A biaxial molecular magnet of spin 9/2 in a field along its easy axis: bounds from sums of squares

A giant spin has the anisotropy D S_z² + E′(S_x² − S_y²), with D = −1 and E′ = 0.2, so that z is its easy axis and x its hard one. The Zeeman field is (0, 0, 5). On the 10 states of S = 9/2, with [S_x, S_y] = iS_z,
H = 0.2 S_x² − 0.2 S_y² − S_z² − 5 S_z.
Bound the lowest eigenvalue E.

Bounds are rounded outwards (lower ones down, upper ones up). Gaps and percentages come from the printed numbers, unless stated otherwise.

A coherent state along the unit vector n has ⟨S_x²⟩ = 18 n_x² + 2.25, so ⟨H⟩ = 3.6 n_x² − 3.6 n_y² − 18 n_z² − 22.5 n_z − 2.25. At n = (0, 0, 1), E ≤ −42.7500. At the unrounded minimum the curvatures of ⟨H⟩/S are 11.40 and 14.60, so harmonic fluctuations would lower its −42.75000 by (√14.60 − √11.40)²/4, to −42.79942 (uncertified). With m the projection on the unrounded best n, the states m = 7/2 and 5/2 lie 13.0 and 24.0 above m = 9/2, and |⟨9/2|H|5/2⟩| ≈ 1.20. Mixing m ≥ 5/2 gives E ≤ −42.80985 and m ≥ 1/2 gives E ≤ −42.81016.

Berezin–Lieb. H is an integral over coherent-state projectors, which resolve the identity, of a function found by S_x → 5.5 n_x and S_x² → 5.5·6 n_x² − 2.75. So E is at least that function's minimum on the sphere. The function is 6.6 n_x² − 6.6 n_y² − 33 n_z² − 27.5 n_z + 2.75. Adding 46.761 (n² − 1) and completing squares, E ≥ 2.75 − 46.761 − 13.75²/13.761 ≥ −57.7501.

Real squares. Adding 1.5 times the Casimir S_x² + S_y² + S_z² = 24.75 gives H + 37.125 = 1.7 S_x² + 1.3 S_y² + 0.5 S_z² − 5 S_z. Completing each square, E ≥ −37.125 − 2.5²/0.5 ≥ −49.6250. Equality would need the sharp values S_x = 0, S_y = 0 and S_z = 5, against ΔS_x ΔS_y ≥ |⟨S_z⟩|/2 = 2.5.

Complex squares are positive too, and bring in the commutators:
A = 1.6018 S_x + 1.3874 iS_y, A†A = 2.56576324 S_x² + 1.92487876 S_y² − 2.22233732 S_z,
B = 0.4018 S_z − 1.8063, B†B = 0.16144324 S_z² − 1.45154268 S_z + 3.26271969.
With 1.4018 times the Casimir,
H + 34.69455 = 1.6018 S_x² + 1.2018 S_y² + 0.4018 S_z² − 5 S_z = A†A/1.6018 + B†B/0.4018 + r S_y² − 1.8063²/0.4018,
where r = 1.2018 − 1.3874²/1.6018 ≈ 0.00010 > 0. So E ≥ −34.69455 − 1.8063²/0.4018 ≥ −42.8149.

Diagonalization gives E ≤ −42.810165, which is about 0.0602 below the best coherent state's −42.75000. Gaps are shares of that 0.0602. The ground state's unrounded moments give ⟨A†A/1.6018⟩ ≈ 0.00031, ⟨B†B/0.4018⟩ ≈ 0.0041 and ⟨r S_y²⟩ ≈ 0.00026. The harmonic estimate is too high by 18%. The best sums of squares of polynomials of degree d in the spin give these bounds, beside the (uncertified) moments of their dual solutions. Each row has its own certificate, which isn't printed, so d = 1 can beat the rounded squares above.
d | operators | E ≥ | gap | ⟨S_x²⟩ | ⟨S_y²⟩ | ⟨S_z²⟩ | ⟨S_z⟩ | time
1 | 4 | −42.814542 | 7.3% | 1.95 | 2.59 | 20.21 | 4.50 | 20 ms
2 | 9 | −42.810166 | 0.0017% | 1.97 | 2.57 | 20.21 | 4.49 | 50 ms
exact | – | −42.810166 | – | 1.97 | 2.57 | 20.21 | 4.49 | –

For other spins, with the linear terms multiplied by S/4.5, the energy, that scale and each method's gap are below. The row S = 9/2 uses the figures above, and the others unrounded ones.
S | E ≤ | scale | Berezin–Lieb | real squares | d = 1 | d = 2
2 | −8.4728 | 0.0284 | 25317% | 10454% | 14% | 0.047%
9/2 | −42.8101 | 0.0602 | 24817% | 11320% | 7.3% | 0.0017%
9 | −171.1181 | 0.118 | 24454% | 11642% | 3.8% | ≤0.01%
18 | −684.2342 | 0.234 | 24235% | 11796% | 2.0% | ≤0.01%